Raising a lower bound one three-body moment at a time: 4 electrons in 4 orbitals of the molecule C1C2SN12 with its C2–S bond stretched to 2.40 Å

The molecule C₂H₃NS (SMILES C1C2SN12, with its heavy atoms numbered from the left), with its C2–S bond stretched from 1.78 to 2.40 Å. Bond lengths in Å: S–N 1.78; C2–N 1.37. We keep 4 electrons in 4 localized RHF/cc-pVDZ orbitals, and freeze the other 34. Filled in the mean field: 1 = σ(C2–N), 2 = p(S). Empty: 3 = p(C2) − p(S) − p(N), 4 = σ*(C2–N).

Let a_p and b_p remove an up and a down electron from orbital p, and E_pq = a_p†a_q + b_p†b_q. Then H = Σ h_pq E_pq + ½ Σ (pq|rs) (E_pq E_rs − δ_qr E_ps) is defined by these rounded integrals, with h_pq = h_qp and (pq|rs) = (qp|rs) = (rs|pq). Any others are set to zero. That can drop small repulsion integrals, apart from their mean field, which we add to h. With that and the rounding, this H is only a model of the active space. Energies are in millihartree.
h11 = −2213, h22 = −1290, h33 = −1333, h44 = −1129, h12 = −42, h13 = −41, h14 = 45, h23 = −79, h24 = −2, h34 = −9
(11|11) = 754, (11|22) = 267, (11|33) = 479, (11|44) = 678, (22|22) = 423, (22|33) = 278, (22|44) = 269, (33|33) = 493, (33|44) = 490, (44|44) = 672
(12|12) = 4, (13|13) = 25, (14|14) = 162, (23|23) = 49, (24|24) = 4, (34|34) = 34
(11|12) = −5, (11|13) = 18, (11|14) = −27, (11|23) = 71, (11|24) = −6, (11|34) = −19, (22|12) = 8, (22|13) = 10, (22|14) = −8, (22|23) = −55, (22|24) = 5, (22|34) = 9, (33|12) = −6, (33|13) = −9, (33|14) = 55, (33|23) = 71, (33|24) = 2, (33|34) = 9, (44|12) = −2, (44|13) = 19, (44|14) = −27, (44|23) = 74, (44|24) = −3, (44|34) = −6
(12|13) = 8, (12|14) = −10, (12|23) = −4, (12|24) = 2, (12|34) = 6, (13|14) = −29, (13|23) = −6, (13|24) = 5, (13|34) = 13, (14|23) = 22, (14|24) = 2, (14|34) = 17, (24|34) = 10

E₀ is the lowest energy of this finite-basis H for N↑ = 2 up and N↓ = 2 down electrons. Write u_p = a_p†a_p and d_p = b_p†b_p for the occupations. ⟨H⟩ is linear in the moments, the expectation values of normal-ordered products, which make up the reduced density matrices (RDMs). As H is real, we can take the state to be real, so that a product and its adjoint have the same moment. We also average every state over exchanging up and down, so that ⟨d1⟩ = ⟨u1⟩ and so on. Minimizing ⟨H⟩ over all values of the moments that meet a chosen set of necessary conditions is a semidefinite program, and gives a lower bound (the variational 2-RDM method, or bootstrap).

The N-representability conditions that we impose are:
- Sum rules: ⟨(N↑ − 2)X⟩ = ⟨(N↓ − 2)X⟩ = 0, where X is 1, a_p†a_q or b_p†b_q.
- Products of occupations have the moments of some probability distribution over determinants. Any other moment has the box bounds ±0.5.
- The square O†O has ⟨O†O⟩ ≥ 0 for every real combination O of the operators in a chosen basis, so that their moment matrix ⟨A†B⟩ is positive semidefinite. It has a block for each way of changing N↑ and N↓, up to exchanging them: a†a (with b†b and 1), a†b, aa, ba, a†a†, a†b†, a and a†. Complete blocks give the P (pair), Q (hole pair) and G (particle–hole) conditions.

This H is small enough to diagonalize, so we do that first. To make a trial state, we take the main kets of the exact lowest state, and optimize and round their amplitudes. This trial state, which we don't normalize, gives an upper bound. In its kets, pq creates the singlet pair a_p†b_q† + a_q†b_p†, and pp creates a_p†b_p†.
ψ = 200|11 22⟩ − 15|11 33⟩ − 15|22 44⟩ + 8|11 23⟩ − 3|12 33⟩ − 3|22 33⟩ + 3|22 34⟩ − 2|14 23⟩ + |12 34⟩
Its energy is U ≈ −4787.511, and its correlation energy, counted from its first ket, is 18.5. The orbitals hold 1.99, 1.98, 0.02 and 0.01 electrons. By the gap we mean U minus the lower bound, and by a gain or loss a rise or fall of the lower bound.

Let T be a product that moves one or two electrons, and let Π project on a pattern of occupations of some spin orbitals that T leaves alone, its spectators. The Cauchy–Schwarz inequality gives |⟨ΠT⟩| ≤ √(⟨ΠT†T⟩⟨ΠTT†⟩), which is the condition from a 2×2 moment matrix. For T = a1†a2, say, T†T = u2(1 − u1) and TT† = u1(1 − u2). So the right side has the probabilities of the determinants that ΠT acts on and leads to, and our distribution gives both. With one spectator for a T that moves two electrons, or two for a T that moves one, the left sides for all the patterns share a single new three-body moment z: the average of T times the spectators' occupations. Each confines z to an interval, and if the intervals don't meet, the minimizer is ruled out.

We start with these operators in the basis:
Complete blocks: aa, ba, a†a†, a†b†
The bound is then −4803.48.

At each step we add one three-body moment with its inequalities. A candidate's conflict is the highest lower end of its intervals minus the lowest upper end, which is never positive in a true state. We work it out for every new moment whose patterns can all occur. Where it is positive, we shortlist the moments with the largest conflicts, the best by a cheap score that uses ψ, and a few at random. We try each candidate by solving again, and keep the best. Those that we show or work through are picked afterwards: the winner, and a random sample of the others. Choices are made before rounding, and ties or very near ties are broken arbitrarily. Gains, losses and computed bounds follow from the rounded gaps, so a very small gain or loss shows as zero. Moments, matrix entries, weights and other diagnostics are each rounded from unrounded values, so they can disagree in the last digits, or show as zero when small. Numbers are computed in floating point unless they are called proved. Proved bounds are rounded outwards, and the windows between them come from the printed numbers, as do percentages. By the minimizer we mean the optimal moments, taken near their analytic centre if they aren't unique.

Step 1. The gap is 15.97. We try 15 candidates, and show 6.
The off-diagonal moments that lower the minimizer's energy most, relative to ψ, are ⟨a2†a3⟩ = 0.08 (0.04 in ψ; coefficient −316 in ⟨H⟩, counting every term with this moment), ⟨d2a2†a3⟩ = 0.09 (0.04 in ψ; coefficient −220 in ⟨H⟩), ⟨a1†b1†b4a4⟩ = −0.11 (−0.07 in ψ; coefficient 324 in ⟨H⟩) and ⟨a1†b2†b3a4⟩ = −0.11 (−0.01 in ψ; coefficient 88 in ⟨H⟩).
The minimizer's likeliest determinants, leaving out mirror images, have these probabilities (and in ψ): u1u2d1d2 0.97 (0.98), u3u4d3d4 0.013 (0.0000), u1u2d1d3 0.0091 (0.0016), u2u3d2d3 0.0003 (0.0002).
(a) Take T = a1†b1†b4a4 and z = ⟨u2T⟩. The minimizer has ⟨T⟩ = −0.110 (−0.07 in ψ; coefficient 324 in ⟨H⟩).
For u2 = 1, |z| ≤ √(0.00010 × 0.98) = 0.010.
For u2 = 0, |⟨T⟩ − z| ≤ √(0.013 × 0.0091) = 0.011, so −0.121 ≤ z ≤ −0.099.
The conflict is 0.089, and adding z gains 8.50.
(b) Take T = a2†b2†b3a3 and z = ⟨u1T⟩. The minimizer has ⟨T⟩ = −0.111 (−0.07 in ψ; coefficient 98 in ⟨H⟩).
For u1 = 1, |z| ≤ √(0 × 0.97) = 0.000.
For u1 = 0, |⟨T⟩ − z| ≤ √(0.013 × 0) = 0.000, so −0.111 ≤ z ≤ −0.111.
The conflict is 0.111, and adding z gains 4.44.
Other candidates:
T | spectators | conflict | gain
a1†a2†a4a3 | d2 | 0.089 | 3.74
a1†b1†b4a4 | u3 | 0.089 | 8.50
a1†b2†b1a3 | u2 | 0.00023 | 0.04
a1†b2†b3a4 | u2 | 0.088 | 3.84
We keep T = a1†b1†b4a4 with spectator u2.

Step 2. The gap is 7.47. We try 15 candidates, and show 6.
(a) Take T = a1†a2†a4a3 and z = ⟨d1T⟩. The minimizer has ⟨T⟩ = 0.063 (0.01 in ψ; coefficient −68 in ⟨H⟩).
For d1 = 1, |z| ≤ √(0.00019 × 0.97) = 0.014.
For d1 = 0, |⟨T⟩ − z| ≤ √(0.0041 × 0) = 0.000, so 0.063 ≤ z ≤ 0.063.
The conflict is 0.049, and adding z gains 1.57.
(b) Take T = a1†b2†b4a2 and z = ⟨u4T⟩. The minimizer has ⟨T⟩ = 0.00091 (0.0002 in ψ; coefficient 8 in ⟨H⟩).
For u4 = 1, |z| ≤ √(0.0015 × 0.000000000016) = 0.00000.
For u4 = 0, |⟨T⟩ − z| ≤ √(0.000000000009 × 0.0064) = 0.00000, so 0.00091 ≤ z ≤ 0.00091.
The conflict is 0.00091, and adding z gains 0.01.
Other candidates:
T | spectators | conflict | gain
a1†a3 | u4, d3 | 0.016 | 0.07
a1†a2†a4a3 | d4 | 0.049 | 1.24
a1†b2†b3a4 | d1 | 0.039 | 1.31
a1†b3†b4a4 | d2 | 0.0016 | 0.04
We keep T = a1†a2†a4a3 with spectator d1.

Step 3. The gap is 5.90. We try 16 candidates, and show 8.
(a) Take T = a1†a3 and z = ⟨u4d2T⟩. The minimizer has ⟨T⟩ = −0.0158 (0.001 in ψ; coefficient −164 in ⟨H⟩), ⟨u4T⟩ = 0.0002 (0.00000 in ψ; coefficient 8 in ⟨H⟩) and ⟨d2T⟩ = −0.0171 (0.000 in ψ; coefficient 40 in ⟨H⟩).
For u4 = 1 and d2 = 1, |z| ≤ √(0.0010 × 0) = 0.0000.
For u4 = 1 and d2 = 0, |⟨u4T⟩ − z| ≤ √(0.0027 × 0.000019) = 0.0002, so 0.0000 ≤ z ≤ 0.0004.
For u4 = 0 and d2 = 1, |⟨d2T⟩ − z| ≤ √(0 × 0.97) = 0.0000, so −0.0171 ≤ z ≤ −0.0171.
For u4 = 0 and d2 = 0, |⟨T⟩ − ⟨u4T⟩ − ⟨d2T⟩ + z| ≤ √(0.00028 × 0.0054) = 0.0012, so −0.0023 ≤ z ≤ 0.0001.
The conflict is 0.0171, and adding z gains 0.03.
(b) Take T = a1†b2†b4a4 and z = ⟨d1T⟩. The minimizer has ⟨T⟩ = −0.0175 (0.000 in ψ; coefficient 8 in ⟨H⟩).
For d1 = 1, |z| ≤ √(0 × 0.98) = 0.0000.
For d1 = 0, |⟨T⟩ − z| ≤ √(0.0016 × 0) = 0.0000, so −0.0175 ≤ z ≤ −0.0175.
The conflict is 0.0175, and adding z gains 0.13.
Other candidates:
T | spectators | conflict | gain
a1†a3 | u2, d2 | 0.017 | 0.03
a1†a3 | u2, d4 | 0.016 | 0.01
a1†a3 | u4, d1 | 0.016 | 0.03
a1†b2†b1a4 | d4 | 0.00087 | 0.03
a1†b2†b3a4 | u3 | 0.023 | 0.10
a1†b2†b4a4 | d3 | 0.017 | 0.13
We keep T = a1†b2†b4a4 with spectator d1.

Step 4. The gap is 5.77. We try 15 candidates, and show 8.
The minimizer's likeliest determinants, leaving out mirror images, have these probabilities (and in ψ): u1u2d1d2 0.97 (0.98), u1u3d1d3 0.0070 (0.0055), u2u4d2d4 0.0054 (0.0055), u1u2d1d3 0.0054 (0.0016), u1u3d3d4 0.0018 (0.0000), u3u4d3d4 0.0008 (0.0000), u2u4d3d4 0.0007 (0.0000).
(a) Take T = a1†a3 and z = ⟨u2d1T⟩. The minimizer has ⟨T⟩ = −0.0153 (0.001 in ψ; coefficient −164 in ⟨H⟩), ⟨d1T⟩ = −0.0156 (0.001 in ψ; coefficient 72 in ⟨H⟩) and ⟨u2T⟩ = −0.0156 (0.001 in ψ; coefficient 56 in ⟨H⟩).
For u2 = 1 and d1 = 1, |z| ≤ √(0.0000036 × 0.98) = 0.0019.
For u2 = 1 and d1 = 0, |⟨u2T⟩ − z| ≤ √(0.00026 × 0.0000036) = 0.0000, so −0.0156 ≤ z ≤ −0.0156.
For u2 = 0 and d1 = 1, |⟨d1T⟩ − z| ≤ √(0.0019 × 0) = 0.0000, so −0.0156 ≤ z ≤ −0.0156.
For u2 = 0 and d1 = 0, |⟨T⟩ − ⟨d1T⟩ − ⟨u2T⟩ + z| ≤ √(0.0017 × 0.000044) = 0.0003, so −0.0162 ≤ z ≤ −0.0156.
The conflict is 0.0137, and adding z gains 0.05.
(b) Take T = a1†b2†b3a4 and z = ⟨u2T⟩. The minimizer has ⟨T⟩ = −0.053 (−0.01 in ψ; coefficient 88 in ⟨H⟩).
For u2 = 1, |z| ≤ √(0.00067 × 0.97) = 0.025.
For u2 = 0, |⟨T⟩ − z| ≤ √(0.0026 × 0.0054) = 0.004, so −0.057 ≤ z ≤ −0.049.
The conflict is 0.024, and adding z gains 0.15.
Other candidates:
T | spectators | conflict | gain
a1†a3 | u2, d2 | 0.015 | 0.03
a1†a3 | u2, d4 | 0.014 | 0.02
a1†a3 | u4, d2 | 0.015 | 0.03
a2†a3 | d1, d3 | 0.0014 | 0.05
a1†b2†b3a4 | u3 | 0.023 | 0.15
a2†b4†b2a4 | u1 | 0.0025 | 0.01
We keep T = a1†b2†b3a4 with spectator u2.

Step 5. The gap is 5.62. We try 17 candidates, and show 9.
(a) Take T = a1†a3 and z = ⟨d3d4T⟩. The minimizer has ⟨T⟩ = −0.0143 (0.001 in ψ; coefficient −164 in ⟨H⟩), ⟨d3T⟩ = 0.0017 (0.0006 in ψ; coefficient −36 in ⟨H⟩) and ⟨d4T⟩ = 0.0000 (0.00000 in ψ; coefficient 76 in ⟨H⟩).
For d3 = 1 and d4 = 1, |z| ≤ √(0 × 0.000051) = 0.0000.
For d3 = 1 and d4 = 0, |⟨d3T⟩ − z| ≤ √(0.00149 × 0.0043) = 0.0025, so −0.0008 ≤ z ≤ 0.0042.
For d3 = 0 and d4 = 1, |⟨d4T⟩ − z| ≤ √(0.0022 × 0) = 0.0000, so 0.0000 ≤ z ≤ 0.0000.
For d3 = 0 and d4 = 0, |⟨T⟩ − ⟨d3T⟩ − ⟨d4T⟩ + z| ≤ √(0.0000072 × 0.97) = 0.0026, so 0.0134 ≤ z ≤ 0.0186.
The conflict is 0.0134, and adding z gains 0.05.
(b) Take T = a2†a3 and z = ⟨u4d2T⟩. The minimizer has ⟨T⟩ = 0.0686 (0.036 in ψ; coefficient −316 in ⟨H⟩), ⟨d2T⟩ = 0.0774 (0.04 in ψ; coefficient −220 in ⟨H⟩) and ⟨u4T⟩ = 0.0036 (0.000 in ψ; coefficient 256 in ⟨H⟩).
For u4 = 1 and d2 = 1, |z| ≤ √(0.00217 × 0.0039) = 0.0029.
For u4 = 1 and d2 = 0, |⟨u4T⟩ − z| ≤ √(0.00129 × 0.0022) = 0.0017, so 0.0019 ≤ z ≤ 0.0053.
For u4 = 0 and d2 = 1, |⟨d2T⟩ − z| ≤ √(0.004282 × 0.971) = 0.0645, so 0.0129 ≤ z ≤ 0.1419.
For u4 = 0 and d2 = 0, |⟨T⟩ − ⟨d2T⟩ − ⟨u4T⟩ + z| ≤ √(0.0110 × 0.00429) = 0.0069, so 0.0055 ≤ z ≤ 0.0193.
The conflict is 0.0100, and adding z gains 0.30.
Other candidates:
T | spectators | conflict | gain
a1†a3 | u4, d3 | 0.014 | 0.08
a1†a3 | d1, d2 | 0.013 | 0.05
a2†a3 | u1, d1 | 0.0021 | 0.12
a1†b1†b3a2 | u3 | 0.00028 | 0.00
a1†b1†b4a3 | u2 | 0.025 | 0.44
a1†b2†b3a3 | u4 | 0.015 | 0.04
a1†b2†b3a4 | d4 | 0.013 | 0.26
We keep T = a1†b1†b4a3 with spectator u2.

Step 6. The gap is 5.18. We try 14 candidates, and show 9.
(a) Take T = a1†a3 and z = ⟨u4d2T⟩. The minimizer has ⟨T⟩ = −0.0180 (0.001 in ψ; coefficient −164 in ⟨H⟩), ⟨u4T⟩ = 0.0002 (0.00000 in ψ; coefficient 8 in ⟨H⟩) and ⟨d2T⟩ = −0.0192 (0.000 in ψ; coefficient 40 in ⟨H⟩).
For u4 = 1 and d2 = 1, |z| ≤ √(0.0020 × 0.0000077) = 0.0001.
For u4 = 1 and d2 = 0, |⟨u4T⟩ − z| ≤ √(0.0010 × 0.000047) = 0.0002, so 0.0000 ≤ z ≤ 0.0004.
For u4 = 0 and d2 = 1, |⟨d2T⟩ − z| ≤ √(0 × 0.97) = 0.0000, so −0.0192 ≤ z ≤ −0.0192.
For u4 = 0 and d2 = 0, |⟨T⟩ − ⟨u4T⟩ − ⟨d2T⟩ + z| ≤ √(0.00048 × 0.0047) = 0.0015, so −0.0025 ≤ z ≤ 0.0005.
The conflict is 0.0192, and adding z gains 0.10.
(b) Take T = a1†b2†b3a4 and z = ⟨d4T⟩. The minimizer has ⟨T⟩ = −0.0407 (−0.015 in ψ; coefficient 88 in ⟨H⟩).
For d4 = 1, |z| ≤ √(0.0015 × 0) = 0.0000.
For d4 = 0, |⟨T⟩ − z| ≤ √(0.000919 × 0.974) = 0.0299, so −0.0706 ≤ z ≤ −0.0108.
The conflict is 0.0108, and adding z gains 0.14.
Other candidates:
T | spectators | conflict | gain
a1†a2 | d1, d4 | 0.0010 | 0.03
a1†a3 | u2, d1 | 0.018 | 0.08
a1†a3 | u2, d2 | 0.019 | 0.10
a1†a3 | u4, d1 | 0.018 | 0.08
a1†a3 | u4, d3 | 0.020 | 0.11
a1†a3 | d3, d4 | 0.016 | 0.07
a2†b3†b4a4 | u3 | 0.00072 | 0.02
We keep T = a1†b2†b3a4 with spectator d4.

Step 7. The gap is 5.04. We try 14 candidates, and show 10.
The minimizer's likeliest determinants, leaving out mirror images, have these probabilities (and in ψ): u1u2d1d2 0.97 (0.98), u1u3d1d3 0.0090 (0.0055), u2u4d2d4 0.0050 (0.0055), u1u2d1d3 0.0047 (0.0016), u1u3d3d4 0.0013 (0.0000), u2u4d3d4 0.0012 (0.0000), u2u3d3d4 0.0005 (0.0000).
(a) Take T = a1†a3 and z = ⟨d1d2T⟩. The minimizer has ⟨T⟩ = −0.0181 (0.001 in ψ; coefficient −164 in ⟨H⟩), ⟨d1T⟩ = −0.0187 (0.001 in ψ; coefficient 72 in ⟨H⟩) and ⟨d2T⟩ = −0.0193 (0.000 in ψ; coefficient 40 in ⟨H⟩).
For d1 = 1 and d2 = 1, |z| ≤ √(0.0000040 × 0.97) = 0.0020.
For d1 = 1 and d2 = 0, |⟨d1T⟩ − z| ≤ √(0.00136 × 0.0047) = 0.0025, so −0.0212 ≤ z ≤ −0.0162.
For d1 = 0 and d2 = 1, |⟨d2T⟩ − z| ≤ √(0.0016 × 0.00000088) = 0.0000, so −0.0193 ≤ z ≤ −0.0193.
For d1 = 0 and d2 = 0, |⟨T⟩ − ⟨d1T⟩ − ⟨d2T⟩ + z| ≤ √(0.00049 × 0.000037) = 0.0001, so −0.0200 ≤ z ≤ −0.0198.
The conflict is 0.0178, and adding z gains 0.09.
(b) Take T = a2†a3 and z = ⟨u4d3T⟩. The minimizer has ⟨T⟩ = 0.0665 (0.036 in ψ; coefficient −316 in ⟨H⟩), ⟨u4T⟩ = 0.0032 (0.0000 in ψ; coefficient 256 in ⟨H⟩) and ⟨d3T⟩ = −0.0085 (−0.003 in ψ; coefficient 284 in ⟨H⟩).
For u4 = 1 and d3 = 1, |z| ≤ √(0.0018 × 0.00116) = 0.0014.
For u4 = 1 and d3 = 0, |⟨u4T⟩ − z| ≤ √(0.00119 × 0.0050) = 0.0024, so 0.0008 ≤ z ≤ 0.0056.
For u4 = 0 and d3 = 1, |⟨d3T⟩ − z| ≤ √(0.0104 × 0.00473) = 0.0070, so −0.0155 ≤ z ≤ −0.0015.
For u4 = 0 and d3 = 0, |⟨T⟩ − ⟨u4T⟩ − ⟨d3T⟩ + z| ≤ √(0.004723 × 0.971) = 0.0677, so −0.1395 ≤ z ≤ −0.0041.
The conflict is 0.0049, and adding z gains 0.20.
Other candidates:
T | spectators | conflict | gain
a1†a3 | u2, d1 | 0.018 | 0.08
a1†a3 | u2, d3 | 0.019 | 0.11
a1†a3 | u4, d1 | 0.018 | 0.08
a1†a3 | u4, d2 | 0.018 | 0.09
a1†a3 | u4, d3 | 0.019 | 0.11
a1†a3 | u4, d4 | 0.017 | 0.07
a1†a3 | d1, d3 | 0.014 | 0.07
a1†b2†b1a4 | u3 | 0.00048 | 0.02
We keep T = a2†a3 with spectators u4 and d3.

Step 8. The gap is 4.84. We try 16 candidates, and show 7.
(a) Take T = a1†a3 and z = ⟨u4d1T⟩. The minimizer has ⟨T⟩ = −0.0124 (0.001 in ψ; coefficient −164 in ⟨H⟩), ⟨d1T⟩ = −0.0129 (0.001 in ψ; coefficient 72 in ⟨H⟩) and ⟨u4T⟩ = 0.0001 (0.00000 in ψ; coefficient 8 in ⟨H⟩).
For u4 = 1 and d1 = 1, |z| ≤ √(0.0013 × 0.0000043) = 0.0001.
For u4 = 1 and d1 = 0, |⟨u4T⟩ − z| ≤ √(0.0016 × 0.000037) = 0.0002, so −0.0001 ≤ z ≤ 0.0003.
For u4 = 0 and d1 = 1, |⟨d1T⟩ − z| ≤ √(0.0000023 × 0.98) = 0.0015, so −0.0144 ≤ z ≤ −0.0114.
For u4 = 0 and d1 = 0, |⟨T⟩ − ⟨d1T⟩ − ⟨u4T⟩ + z| ≤ √(0.00047 × 0.0000047) = 0.0000, so −0.0004 ≤ z ≤ −0.0004.
The conflict is 0.0113, and adding z gains 0.03.
(b) Take T = a1†a3 and z = ⟨u4d2T⟩. The minimizer has ⟨T⟩ = −0.0124 (0.001 in ψ; coefficient −164 in ⟨H⟩), ⟨u4T⟩ = 0.0001 (0.00000 in ψ; coefficient 8 in ⟨H⟩) and ⟨d2T⟩ = −0.0138 (0.000 in ψ; coefficient 40 in ⟨H⟩).
For u4 = 1 and d2 = 1, |z| ≤ √(0.0016 × 0.0000043) = 0.0001.
For u4 = 1 and d2 = 0, |⟨u4T⟩ − z| ≤ √(0.0013 × 0.000037) = 0.0002, so −0.0001 ≤ z ≤ 0.0003.
For u4 = 0 and d2 = 1, |⟨d2T⟩ − z| ≤ √(0.0000023 × 0.97) = 0.0015, so −0.0153 ≤ z ≤ −0.0123.
For u4 = 0 and d2 = 0, |⟨T⟩ − ⟨u4T⟩ − ⟨d2T⟩ + z| ≤ √(0.00047 × 0.0050) = 0.0015, so −0.0028 ≤ z ≤ 0.0002.
The conflict is 0.0122, and adding z gains 0.04.
Other candidates:
T | spectators | conflict | gain
a1†a3 | u2, d1 | 0.011 | 0.03
a1†a3 | d1, d2 | 0.012 | 0.04
a1†a3 | d1, d3 | 0.0082 | 0.02
a3†a4 | u2, d4 | 0.00091 | 0.04
a1†b2†b4a3 | d1 | 0.013 | 0.07
We keep T = a1†b2†b4a3 with spectator d1.

Step 9. The gap is 4.77. We try 15 candidates, and show 7.
(a) Take T = a1†a3 and z = ⟨d1d2T⟩. The minimizer has ⟨T⟩ = −0.0127 (0.001 in ψ; coefficient −164 in ⟨H⟩), ⟨d1T⟩ = −0.0132 (0.001 in ψ; coefficient 72 in ⟨H⟩) and ⟨d2T⟩ = −0.0142 (0.000 in ψ; coefficient 40 in ⟨H⟩).
For d1 = 1 and d2 = 1, |z| ≤ √(0.0000047 × 0.97) = 0.0021.
For d1 = 1 and d2 = 0, |⟨d1T⟩ − z| ≤ √(0.00132 × 0.0050) = 0.0026, so −0.0158 ≤ z ≤ −0.0106.
For d1 = 0 and d2 = 1, |⟨d2T⟩ − z| ≤ √(0.0016 × 0.0000043) = 0.0001, so −0.0143 ≤ z ≤ −0.0141.
For d1 = 0 and d2 = 0, |⟨T⟩ − ⟨d1T⟩ − ⟨d2T⟩ + z| ≤ √(0.00048 × 0.000063) = 0.0002, so −0.0149 ≤ z ≤ −0.0145.
The conflict is 0.0124, and adding z gains 0.05.
(b) Take T = a2†a3 and z = ⟨u1d1T⟩. The minimizer has ⟨T⟩ = 0.06409 (0.036 in ψ; coefficient −316 in ⟨H⟩), ⟨u1T⟩ = 0.06253 (0.036 in ψ; coefficient 252 in ⟨H⟩) and ⟨d1T⟩ = 0.06177 (0.036 in ψ; coefficient 284 in ⟨H⟩).
For u1 = 1 and d1 = 1, |z| ≤ √(0.01388 × 0.9753) = 0.11635.
For u1 = 1 and d1 = 0, |⟨u1T⟩ − z| ≤ √(0.0013 × 0.0000047) = 0.00008, so 0.06245 ≤ z ≤ 0.06261.
For u1 = 0 and d1 = 1, |⟨d1T⟩ − z| ≤ √(0.0013 × 0.0000014) = 0.00004, so 0.06173 ≤ z ≤ 0.06181.
For u1 = 0 and d1 = 0, |⟨T⟩ − ⟨u1T⟩ − ⟨d1T⟩ + z| ≤ √(0.001570 × 0.00613) = 0.00310, so 0.05711 ≤ z ≤ 0.06331.
The conflict is 0.00064, and adding z gains 0.03.
Other candidates:
T | spectators | conflict | gain
a1†a3 | u4, d2 | 0.012 | 0.05
a1†a3 | u4, d4 | 0.011 | 0.04
a1†a3 | d3, d4 | 0.012 | 0.05
a3†a4 | d3, d4 | 0.0010 | 0.03
a1†b3†b2a4 | d1 | 0.0050 | 0.23
We keep T = a1†b3†b2a4 with spectator d1.

Step 10. The gap is 4.54. We try 15 candidates, and show 10.
The minimizer's likeliest determinants, leaving out mirror images, have these probabilities (and in ψ): u1u2d1d2 0.97 (0.98), u1u3d1d3 0.0084 (0.0055), u1u2d1d3 0.0049 (0.0016), u2u4d2d4 0.0048 (0.0055), u1u3d3d4 0.0013 (0.0000), u2u4d3d4 0.0011 (0.0000), u2u3d3d4 0.0005 (0.0000).
(a) Take T = a3†a4 and z = ⟨d2d3T⟩. The minimizer has ⟨T⟩ = 0.00023 (−0.0016 in ψ; coefficient −36 in ⟨H⟩), ⟨d2T⟩ = −0.00050 (−0.0014 in ψ; coefficient 36 in ⟨H⟩) and ⟨d3T⟩ = −0.00110 (−0.0005 in ψ; coefficient 36 in ⟨H⟩).
For d2 = 1 and d3 = 1, |z| ≤ √(0.000000000005 × 0.00000000012) = 0.00000.
For d2 = 1 and d3 = 0, |⟨d2T⟩ − z| ≤ √(0.004832 × 0.00491) = 0.00487, so −0.00537 ≤ z ≤ 0.00437.
For d2 = 0 and d3 = 1, |⟨d3T⟩ − z| ≤ √(0.001191 × 0.01019) = 0.00348, so −0.00458 ≤ z ≤ 0.00238.
For d2 = 0 and d3 = 0, |⟨T⟩ − ⟨d2T⟩ − ⟨d3T⟩ + z| ≤ √(0 × 0.000000000007) = 0.00000, so −0.00183 ≤ z ≤ −0.00183.
The conflict is 0.00183, and adding z gains 0.04.
(b) Take T = a2†b2†b3a3 and z = ⟨u4T⟩. The minimizer has ⟨T⟩ = −0.1026 (−0.074 in ψ; coefficient 98 in ⟨H⟩).
For u4 = 1, |z| ≤ √(0.00128 × 0.0048) = 0.0025.
For u4 = 0, |⟨T⟩ − z| ≤ √(0.00972 × 0.971) = 0.0971, so −0.1997 ≤ z ≤ −0.0055.
The conflict is 0.0030, and adding z gains 0.07.
Other candidates:
T | spectators | conflict | gain
a1†a2 | d2, d4 | 0.0011 | 0.01
a1†a3 | u2, d2 | 0.015 | 0.05
a1†a3 | u4, d1 | 0.014 | 0.04
a1†a3 | u4, d3 | 0.015 | 0.05
a1†a3 | u4, d4 | 0.013 | 0.04
a1†a3 | d1, d2 | 0.0082 | 0.02
a1†a3 | d1, d3 | 0.0043 | 0.00
a1†a3 | d3, d4 | 0.0082 | 0.02
We keep T = a2†b2†b3a3 with spectator u4.

Step 11. The gap is 4.47. We try 15 candidates, and show 10.
(a) Take T = a1†a3 and z = ⟨u2d2T⟩. The minimizer has ⟨T⟩ = −0.0125 (0.001 in ψ; coefficient −164 in ⟨H⟩), ⟨u2T⟩ = −0.0125 (0.001 in ψ; coefficient 56 in ⟨H⟩) and ⟨d2T⟩ = −0.0143 (0.000 in ψ; coefficient 40 in ⟨H⟩).
For u2 = 1 and d2 = 1, |z| ≤ √(0.00000013 × 0.97) = 0.0004.
For u2 = 1 and d2 = 0, |⟨u2T⟩ − z| ≤ √(0.00041 × 0.0047) = 0.0014, so −0.0139 ≤ z ≤ −0.0111.
For u2 = 0 and d2 = 1, |⟨d2T⟩ − z| ≤ √(0.0016 × 0.0000050) = 0.0001, so −0.0144 ≤ z ≤ −0.0142.
For u2 = 0 and d2 = 0, |⟨T⟩ − ⟨u2T⟩ − ⟨d2T⟩ + z| ≤ √(0.0013 × 0.000061) = 0.0003, so −0.0146 ≤ z ≤ −0.0140.
The conflict is 0.0138, and adding z gains 0.05.
(b) Take T = a1†a3 and z = ⟨u4d4T⟩. The minimizer has ⟨T⟩ = −0.0125 (0.001 in ψ; coefficient −164 in ⟨H⟩), ⟨u4T⟩ = 0.0001 (0.00000 in ψ; coefficient 8 in ⟨H⟩) and ⟨d4T⟩ = 0.0001 (0.00000 in ψ; coefficient 76 in ⟨H⟩).
For u4 = 1 and d4 = 1, |z| ≤ √(0.0012 × 0.000061) = 0.0003.
For u4 = 1 and d4 = 0, |⟨u4T⟩ − z| ≤ √(0.0017 × 0.0000050) = 0.0001, so 0.0000 ≤ z ≤ 0.0002.
For u4 = 0 and d4 = 1, |⟨d4T⟩ − z| ≤ √(0.00041 × 0.000067) = 0.0002, so −0.0001 ≤ z ≤ 0.0003.
For u4 = 0 and d4 = 0, |⟨T⟩ − ⟨u4T⟩ − ⟨d4T⟩ + z| ≤ √(0.00000013 × 0.98) = 0.0004, so 0.0123 ≤ z ≤ 0.0131.
The conflict is 0.0121, and adding z gains 0.04.
Other candidates:
T | spectators | conflict | gain
a1†a3 | u2, d1 | 0.012 | 0.04
a1†a3 | u4, d1 | 0.012 | 0.04
a1†a3 | u4, d2 | 0.014 | 0.05
a1†a3 | u4, d3 | 0.014 | 0.05
a1†a3 | d1, d3 | 0.0037 | 0.01
a2†a3 | u1, d4 | 0.0013 | 0.05
a1†b2†b3a2 | u3 | 0.00023 | 0.01
a1†b2†b3a2 | u4 | 0.00023 | 0.01
We keep T = a1†a3 with spectators u2 and d2.

Step 12. The gap is 4.42. We try 15 candidates, and show 7.
(a) Take T = a1†b1†b3a2 and z = ⟨d4T⟩. The minimizer has ⟨T⟩ = 0.00167 (0.0006 in ψ; coefficient 32 in ⟨H⟩).
For d4 = 1, |z| ≤ √(0.0015 × 0) = 0.00000.
For d4 = 0, |⟨T⟩ − z| ≤ √(0.000066 × 0.00459) = 0.00055, so 0.00112 ≤ z ≤ 0.00222.
The conflict is 0.00112, and adding z gains 0.12.
(b) Take T = a1†b3†b1a3 and z = ⟨u2T⟩. The minimizer has ⟨T⟩ = −0.0043 (0.000 in ψ; coefficient 50 in ⟨H⟩).
For u2 = 1, |z| ≤ √(0.0000028 × 0.000057) = 0.0000.
For u2 = 0, |⟨T⟩ − z| ≤ √(0.00012 × 0.000062) = 0.0001, so −0.0044 ≤ z ≤ −0.0042.
The conflict is 0.0042, and adding z gains 0.03.
Other candidates:
T | spectators | conflict | gain
a1†a3 | u2, d1 | 0.0050 | 0.01
a1†a3 | u4, d1 | 0.0050 | 0.01
a2†a3 | u4, d4 | 0.0014 | 0.05
a1†a3†a4a2 | d1 | 0.0030 | 0.07
a1†b3†b1a3 | u4 | 0.0042 | 0.03
We keep T = a1†b1†b3a2 with spectator d4.

Step 13. The gap is 4.30. We try 14 candidates, and show 7.
The minimizer's likeliest determinants, leaving out mirror images, have these probabilities (and in ψ): u1u2d1d2 0.97 (0.98), u1u3d1d3 0.0088 (0.0055), u2u4d2d4 0.0050 (0.0055), u1u2d1d3 0.0044 (0.0016), u1u3d3d4 0.0012 (0.0000), u2u4d3d4 0.0010 (0.0000), u2u3d3d4 0.0003 (0.0000).
Take T = a1†a3†a4a2 and z = ⟨d1T⟩. The minimizer has ⟨T⟩ = 0.0062 (−0.002 in ψ; coefficient −64 in ⟨H⟩).
For d1 = 1, |z| ≤ √(0.0000023 × 0.013) = 0.0002.
For d1 = 0, |⟨T⟩ − z| ≤ √(0.0062 × 0.00118) = 0.0027, so 0.0035 ≤ z ≤ 0.0089.
The conflict is 0.0033, and adding z gains 0.07.
Other candidates:
T | spectators | conflict | gain
a1†a3 | u2, d4 | 0.0091 | 0.01
a1†a3 | u4, d4 | 0.0091 | 0.01
a1†a3 | d1, d2 | 0.0061 | 0.02
a1†a3 | d1, d3 | 0.0034 | 0.01
a3†a4 | d2, d4 | 0.00048 | 0.00
a1†b2†b1a2 | u3 | 0.0011 | 0.04
We keep T = a1†a3†a4a2 with spectator d1.

Step 14. The gap is 4.23. We try 15 candidates, and show 7.
(a) Take T = a1†a2 and z = ⟨d3d4T⟩. The minimizer has ⟨T⟩ = 0.00288 (0.0016 in ψ; coefficient −168 in ⟨H⟩), ⟨d3T⟩ = 0.00205 (0.0014 in ψ; coefficient −24 in ⟨H⟩) and ⟨d4T⟩ = 0.00086 (0.0002 in ψ; coefficient −8 in ⟨H⟩).
For d3 = 1 and d4 = 1, |z| ≤ √(0.00138 × 0.001222) = 0.00130.
For d3 = 1 and d4 = 0, |⟨d3T⟩ − z| ≤ √(0.000257 × 0.00854) = 0.00148, so 0.00057 ≤ z ≤ 0.00353.
For d3 = 0 and d4 = 1, |⟨d4T⟩ − z| ≤ √(0.00503 × 0.000119) = 0.00077, so 0.00009 ≤ z ≤ 0.00163.
For d3 = 0 and d4 = 0, |⟨T⟩ − ⟨d3T⟩ − ⟨d4T⟩ + z| ≤ √(0.000000000014 × 0.0043) = 0.00000, so 0.00003 ≤ z ≤ 0.00003.
The conflict is 0.00054, and adding z gains 0.00.
(b) Take T = a1†a3 and z = ⟨u2d1T⟩. The minimizer has ⟨T⟩ = −0.0124 (0.001 in ψ; coefficient −164 in ⟨H⟩), ⟨d1T⟩ = −0.0129 (0.001 in ψ; coefficient 72 in ⟨H⟩) and ⟨u2T⟩ = −0.0126 (0.001 in ψ; coefficient 56 in ⟨H⟩).
For u2 = 1 and d1 = 1, |z| ≤ √(0.0000021 × 0.98) = 0.0014.
For u2 = 1 and d1 = 0, |⟨u2T⟩ − z| ≤ √(0.00054 × 0.000048) = 0.0002, so −0.0128 ≤ z ≤ −0.0124.
For u2 = 0 and d1 = 1, |⟨d1T⟩ − z| ≤ √(0.0013 × 0.000078) = 0.0003, so −0.0132 ≤ z ≤ −0.0126.
For u2 = 0 and d1 = 0, |⟨T⟩ − ⟨d1T⟩ − ⟨u2T⟩ + z| ≤ √(0.0014 × 0.000060) = 0.0003, so −0.0134 ≤ z ≤ −0.0128.
The conflict is 0.0114, and adding z gains 0.04.
Other candidates:
T | spectators | conflict | gain
a1†a2 | u3, d1 | 0.0020 | 0.10
a1†a2 | u4, d1 | 0.0020 | 0.10
a1†a3 | u4, d1 | 0.011 | 0.04
a1†a3 | d1, d2 | 0.0075 | 0.02
a1†b2†b4a2 | d3 | 0.0010 | 0.00
We keep T = a1†a2 with spectators u3 and d1.

With 14 three-body moments, the bound is −4791.64 and the gap is 4.13. We stop here to keep the program small. This is what each of the earlier moments is now worth:
T | spectators | gain when added | loss if removed now
a1†b1†b4a4 | u2 | 8.50 | 0.92
a1†a2†a4a3 | d1 | 1.57 | 0.72
a1†b2†b4a4 | d1 | 0.13 | 0.01
a1†b2†b3a4 | u2 | 0.15 | 0.29
a1†b1†b4a3 | u2 | 0.44 | 0.36
a1†b2†b3a4 | d4 | 0.14 | 0.15
a2†a3 | u4, d3 | 0.20 | 0.01
a1†b2†b4a3 | d1 | 0.07 | 0.09
a1†b3†b2a4 | d1 | 0.23 | 0.21
a2†b2†b3a3 | u4 | 0.07 | 0.08
a1†a3 | u2, d2 | 0.05 | 0.00
a1†b1†b3a2 | d4 | 0.12 | 0.16
a1†a3†a4a2 | d1 | 0.07 | 0.11
Adding all the 226 other such moments whose patterns can all occur would leave a gap of 3.67.
For comparison, complete P, Q and G conditions with our distribution over determinants but none of these inequalities would leave a gap of 0.815. Adding the T1 and T2 conditions as well, ⟨O†O + OO†⟩ ≥ 0 for every cubic O, would leave 0.286.

The sum-of-squares certificate for the conditions that we chose, rounded to rational numbers and verified in exact arithmetic, proves E₀ ≥ −4791.65.

With the trial state, we have proved −4791.65 ≤ E₀ ≤ −4787.51, a window of 4.14, or 22% of ψ's correlation energy. Our earlier diagonalization gave E₀ ≈ −4787.80, so the lower bound is off by 3.85 and the upper by 0.29.